Is there a complete gap above band 1 of a rectangular lattice with plane group p2mm?

An atom in the infinite continuum has H = −∇² + V with

V = 0.8 cos y + 0.5 cos x cos y.

The coordinates are the phases bᵢ·r of the cell's reciprocal basis, so ∇² = ∂x² + 0.5∂y², with energies in units of ħ²b₁²/2m. Reciprocal vectors G = (h, j) have integer entries, and |G|² = h² + 0.5j². Bound Δ = min E₂(k) − max E₁(k), over the whole Brillouin zone of the primitive cell.

Bounds are rounded outwards (lower ones down, upper ones up), and squared distances are rounded up. Percentages and bounds on Δ come from the printed numbers, unless marked “before rounding” or “by slope”.

Term by term, V ≥ v = −(0.8×1 + 0.5×1) = −1.3. Treated as separate oscillators (uncertified), the wells give Δ ≈ 1.0.

well at (in units of π) | per primitive cell | V | curvatures κ | quanta √(2κ) | lowest level
(0, 1) | 1 | −1.30 | 0.500, 0.650 | 1.00, 1.14 | −0.23

Symmetry and time reversal leave 1/4 of the zone, a quadrilateral with corners Γ = (0, 0), Y = (0, 1/2), X = (1/2, 0) and S = (1/2, 1/2), where |k|² ≤ 3/8. Plane waves up to a cutoff give upper bounds. On the rest H(k) ≥ d(G) = (|G| − |k|max)² − 1.3. If every d exceeds 0.5, subtracting Σ V|G⟩⟨G|V/(d − 0.5) over them (Schur) gives a lower matrix, whose levels below 0.5 are lower bounds at every k. Where a coarse search puts the edges, the two matrices give:

G² up to | waves | least d | E₁ at S | E₂ at X
2 | 11 | (√3 − 0.612)² − 1.3 ≈ −0.05 | ≤ −0.288, no lower bound | ≤ 0.027, no lower bound
5.5 | 27 | (√6 − 0.612)² − 1.3 ≈ 2.1 | [−0.3405, −0.3358] | [0.0093, 0.0122]
11 | 51 | (√12 − 0.612)² − 1.3 ≈ 6.8 | [−0.337808, −0.337802] | [0.011127, 0.011129]

With 51 waves, the symmetry points and corners show that Δ ≤ 0.012 + 0.338 = 0.35:

k | levels for V = 0 | E₁ | E₂
Γ | 0, 1/2 (×2) | [−0.457, −0.456] | [0.379, 0.380]
Y | 1/8 (×2) | [−0.453, −0.452] | [0.292, 0.293]
X | 1/4 (×2) | [−0.340, −0.339] | [0.011, 0.012]
S | 3/8 (×4) | [−0.338, −0.337] | [0.023, 0.024]

In between, use that H(k) − |k|² is affine in k. Cut the domain into six cells and freeze the lowest state of each centre. Its energy is at least E₁ and convex in k, so the corners prove E₁ ≤ −0.284:

corners | top Ritz value there
Γ, Y, (1/4, 1/4) | −0.425, −0.418, −0.400
Γ, (1/4, 0), (1/4, 1/4) | −0.445, −0.404, −0.392
(1/4, 0), X, (1/4, 1/4) | −0.400, −0.287, −0.389
(1/4, 1/4), Y, (1/4, 1/2) | −0.391, −0.441, −0.400
(1/4, 1/4), (1/4, 1/2), S | −0.387, −0.396, −0.284
(1/4, 1/4), X, S | −0.367, −0.292, −0.288

For E₂, cut the domain afresh, and in each cell add to the lower matrix a large multiple of the projector on the centre's lowest state. That has rank one, so the least eigenvalue μ is still at most E₂. For any point c, μ − |k − c|² is concave in k, so its least value at the corners bounds the whole cell. With rounded entries this gives E₂ ≥ −0.038:

corners | μ there | c | squared distance to c | least difference
Γ, Y, (1/4, 1/4) | 0.351, 0.263, 0.200 | (0.21, 0.29) | 0.087, 0.067, 0.003 | 0.196
Γ, (1/4, 0), (1/4, 1/4) | 0.376, 0.199, 0.203 | (0.25, 0.11) | 0.069, 0.007, 0.010 | 0.192
(1/4, 0), X, (1/4, 1/4) | 0.195, −0.038, 0.201 | X | 0.063, 0, 0.094 | −0.038
(1/4, 1/4), Y, (1/4, 1/2) | 0.205, 0.288, 0.211 | (0.25, 0.35) | 0.005, 0.074, 0.012 | 0.199
(1/4, 1/4), (1/4, 1/2), S | 0.199, 0.207, −0.026 | S | 0.094, 0.063, 0 | −0.026
(1/4, 1/4), X, S | 0.167, −0.006, 0.005 | (0.5, 0.23) | 0.063, 0.027, 0.037 | −0.033

Conversely, E₁ ≥ −0.3378077 at S and E₂ ≤ 0.0111284 at X, so Δ ≤ 0.3489361. The slack is the distance to that, as a share of its size. Now bisect the worst cell repeatedly, each half keeping its parent's bound if that is better. Here the corner values and distances aren't rounded. For comparison, the last column uses only that √(E + 1.3) has slope at most 1 in k, with at least as many cells.

cells | max E₁ ≤ | min E₂ ≥ | Δ ≥ | slack | time | Δ ≥, by slope
2 + 2 | −0.223 | −0.074 | 0.149 | 57% | 11 ms | −1.031
6 + 6 | −0.284 | −0.038 | 0.246 | 29% | 45 ms | −0.421
24 + 24 | −0.329 | 0.006 | 0.335 | 4.0% | 0.2 s | 0.012
100 + 100 | −0.33761 | 0.01112 | 0.34873 | 0.059% | 0.96 s | 0.220
400 + 100 | −0.3378021 | 0.0111270 | 0.3489291 | 0.0020% | 2.2 s | 0.305

So 0.3489291 ≤ Δ ≤ 0.3489361, and the gap is complete. Before rounding, the cutoff's uncertainty in the two levels behind the upper bound makes up 94% of this interval. Discarding the cells whose bounds rule them out puts the maximum within 0.11 of S and the minimum within 0.0056 of X, up to symmetry, so the gap is indirect. The oscillator estimate is about 2.9 times the gap.

The same proof at other depths gives:

V scaled by | max E₁ | min E₂ | Δ
0.25 | [0.227, 0.228] | [0.211, 0.212] | [−0.017, −0.015]
0.5 | [0.055, 0.056] | [0.178, 0.179] | [0.122, 0.124]
0.75 | [−0.135, −0.134] | [0.102, 0.103] | [0.236, 0.238]
1 | [−0.3378077, −0.3378021] | [0.0111270, 0.0111284] | [0.3489291, 0.3489361]

The gap opens between 0.25 and 0.5 times this depth.